One electron on the bare nuclei of C₃H₇F (SMILES CC(C)F)

The 11 nuclei of C₃H₇F are fixed by this idealized Z-matrix, in bohr and degrees:
C1
C2 C1 2.85
C3 C2 2.85 C1 112
F4 C2 2.55 C1 108 C3 −119
H5 C1 2.05 C2 111.5 C3 −61
H6 C1 2.05 C2 111 C3 60
H7 C1 2.05 C2 110 C3 178
H8 C2 2.05 C1 110 H5 62
H9 C3 2.05 C2 111 C1 −60
H10 C3 2.05 C2 110 C1 −178
H11 C3 2.05 C2 111.5 C1 61
One nonrelativistic electron in ℝ³ has H = −½Δ − Σ Zᵢ/rᵢ in atomic units. We enclose the deepest levels of this ion, C₃H₇F³³⁺.

Bounds are rounded outwards (lower ones down, upper ones up). Percentages come from the printed numbers.

Near a nucleus Z, the other 10 attract by Φ + U₁ + U₂ + …, where the multipole Uₗ has the angular mean square (Mₗrˡ)²/(2l+1), so M₁ is the field. Its 1s level should be near e = −Z²/2 − Φ. Distances are shown rounded, but all sums use them unrounded.
C1: Φ = 6/2.85 + 6/4.73 + 9/4.37 + 3×1/2.05 + 1/4.04 + 1/5.22 + 1/6.50 + 1/5.25 ≈ 7.680, so e ≈ −25.680. The fields, 0.74 from C2, 0.47 from F4, 0.27 from C3, 0.24 from H5 and 6 more, combine to M₁ = 1.24; M₂ = 0.263 and M₃ = 0.200.
C2: Φ = 2×6/2.85 + 9/2.55 + 2×1/4.08 + 2×1/4.06 + 2×1/4.04 + 1/2.05 ≈ 9.706, so e ≈ −27.706. The fields, 1.4 from F4, 0.74 from C1, 0.74 from C3, 0.24 from H8 and 6 more, combine to M₁ = 0.970; M₂ = 0.340 and M₃ = 0.352.
C3: Φ = 6/4.73 + 6/2.85 + 9/4.38 + 1/5.25 + 1/5.22 + 1/6.50 + 1/4.05 + 3×1/2.05 ≈ 7.678, so e ≈ −25.678. The fields, 0.74 from C2, 0.47 from F4, 0.27 from C1, 0.24 from H9 and 6 more, combine to M₁ = 1.24; M₂ = 0.263 and M₃ = 0.200.
F4: Φ = 6/4.37 + 6/2.55 + 6/4.38 + 2×1/6.17 + 2×1/4.89 + 1/4.86 + 1/3.74 + 1/4.87 ≈ 6.508, so e ≈ −47.008. The fields, 0.92 from C2, 0.31 from C1, 0.31 from C3, 0.071 from H8 and 6 more, combine to M₁ = 1.63; M₂ = 0.444 and M₃ = 0.143.

Cutting space into disjoint balls and their exterior, with Neumann conditions, lowers every level. For a nucleus alone in a ball of radius d, the slopes of hydrogen's regular s and p solutions at Zd give floors, in units of Z²: F (d = 1.2) has its first two levels above −0.501×81 and −0.136×81; C (d = 0.9) has its first two levels above −0.504×36 and −0.183×36; H (d = 0.6) has no level under −2.557. In F4's ball the others attract by at most Σ Z/(distance − 1.2) ≈ 6/3.17 + 6/1.35 + 6/3.18 + 2×1/4.97 + 2×1/3.69 + 1/3.66 + 1/2.54 + 1/3.67, which rounds up to 10.2. The exterior's potential is harmonic, so it is lowest on some ball's surface. For each ball, here are that attraction, the floors under its first two levels, and the floor under the potential on its surface.
ball | others | first | second | surface
C1, C3 | 10.9 | −29.1 | −17.5 | −17.6
C2 | 14.4 | −32.6 | −21.0 | −21.1
F4 | 10.2 | −50.8 | −21.3 | −17.7
H8 (the worst H) | 11.9 | −14.5 | – | −13.6
So at most 4 levels lie under ρ = −21.3, set by F4's second level, and the ground energy is at least −50.8, against −578 for the united atom.

With that count, Temple's lower bound lies about σ²/(−21.3 − e) under the energy of a trial function with variance σ². A plain 1s has σ² ≈ M₁²/Z² + 9M₂²/2Z⁴ + 45M₃²/Z⁶. The factor 1 + Σ Uₗ(1/(lZ²) + r/((l+1)Z)), over l ≤ L, cancels those multipoles and gains about 9M₁²/4Z⁴ + 15M₂²/2Z⁶ + 525M₃²/8Z⁸.
C1: σ² ≈ 1.24²/36 + 0.263²/288 + 0.200²/1037 ≈ 0.043, and with every remainder bounded it is at most 0.044, costing 0.044/4.38 = 0.010. Polarizing gains 0.0027 + 1.1×10⁻⁵ + 1.6×10⁻⁶, and leaves σ² ≤ 0.00055, 0.00014, 8.2×10⁻⁵ for L = 1, 2, 3.
C2: σ² ≈ 0.970²/36 + 0.340²/288 + 0.352²/1037 ≈ 0.027, and with every remainder bounded it is at most 0.027, costing 0.027/6.41 = 0.0042. Polarizing gains 0.0016 + 1.9×10⁻⁵ + 4.8×10⁻⁶, and leaves σ² ≤ 0.00062, 0.00020, 4.5×10⁻⁵ for L = 1, 2, 3.
C3: σ² ≈ 1.24²/36 + 0.263²/288 + 0.200²/1037 ≈ 0.043, and with every remainder bounded it is at most 0.044, costing 0.044/4.38 = 0.010. Polarizing gains 0.0027 + 1.1×10⁻⁵ + 1.6×10⁻⁶, and leaves σ² ≤ 0.00055, 0.00014, 8.1×10⁻⁵ for L = 1, 2, 3.
F4: σ² ≈ 1.63²/81 + 0.444²/1458 + 0.143²/11810 ≈ 0.033, and with every remainder bounded it is at most 0.034, costing 0.034/25.7 = 0.0013. Polarizing gains 0.00091 + 2.8×10⁻⁶ + 3.1×10⁻⁸, and leaves σ² ≤ 0.00019, 8.9×10⁻⁶, 6.5×10⁻⁶ for L = 1, 2, 3.

Lehmann's method treats the 4 functions together: if (H−λ)(H−ρ) is negative on the span of m of them, m levels lie between λ and ρ. Terms between sites are bounded by Cauchy–Schwarz. This and Ritz's upper bounds take 0.5 s of interval arithmetic. The table has each level's enclosure without polarization, its widths before rounding as L grows, and the best enclosure.
level | near | L=0 | widths at L=1, 2, 3 | best | width/Φ
1 | F4 | [−47.0094, −47.0080] | 7×10⁻⁶, 3×10⁻⁷, 2×10⁻⁷ | [−47.0090025, −47.0090022] | 5×10⁻⁶%
2 | C2 | [−27.7100, −27.7057] | 0.0001, 3×10⁻⁵, 7×10⁻⁶ | [−27.707407, −27.707399] | 8×10⁻⁵%
3 | C1 | [−25.6905, −25.6804] | 0.0001, 3×10⁻⁵, 2×10⁻⁵ | [−25.68321, −25.68318] | 0.0004%
4 | C3 | [−25.6880, −25.6779] | 0.0001, 3×10⁻⁵, 2×10⁻⁵ | [−25.68068, −25.68066] | 0.0003%

Only the rounding of the Z-matrix makes Φ differ within {C1, C3}, which symmetry would make equivalent. The C levels spread over at least 2.02, from C2 up to C3. To more digits C3's e is in [−25.6779656, −25.6779655], so level 4 lies between 0.00269 and 0.00272 below it. The balls' −50.8 was 8.1% too low.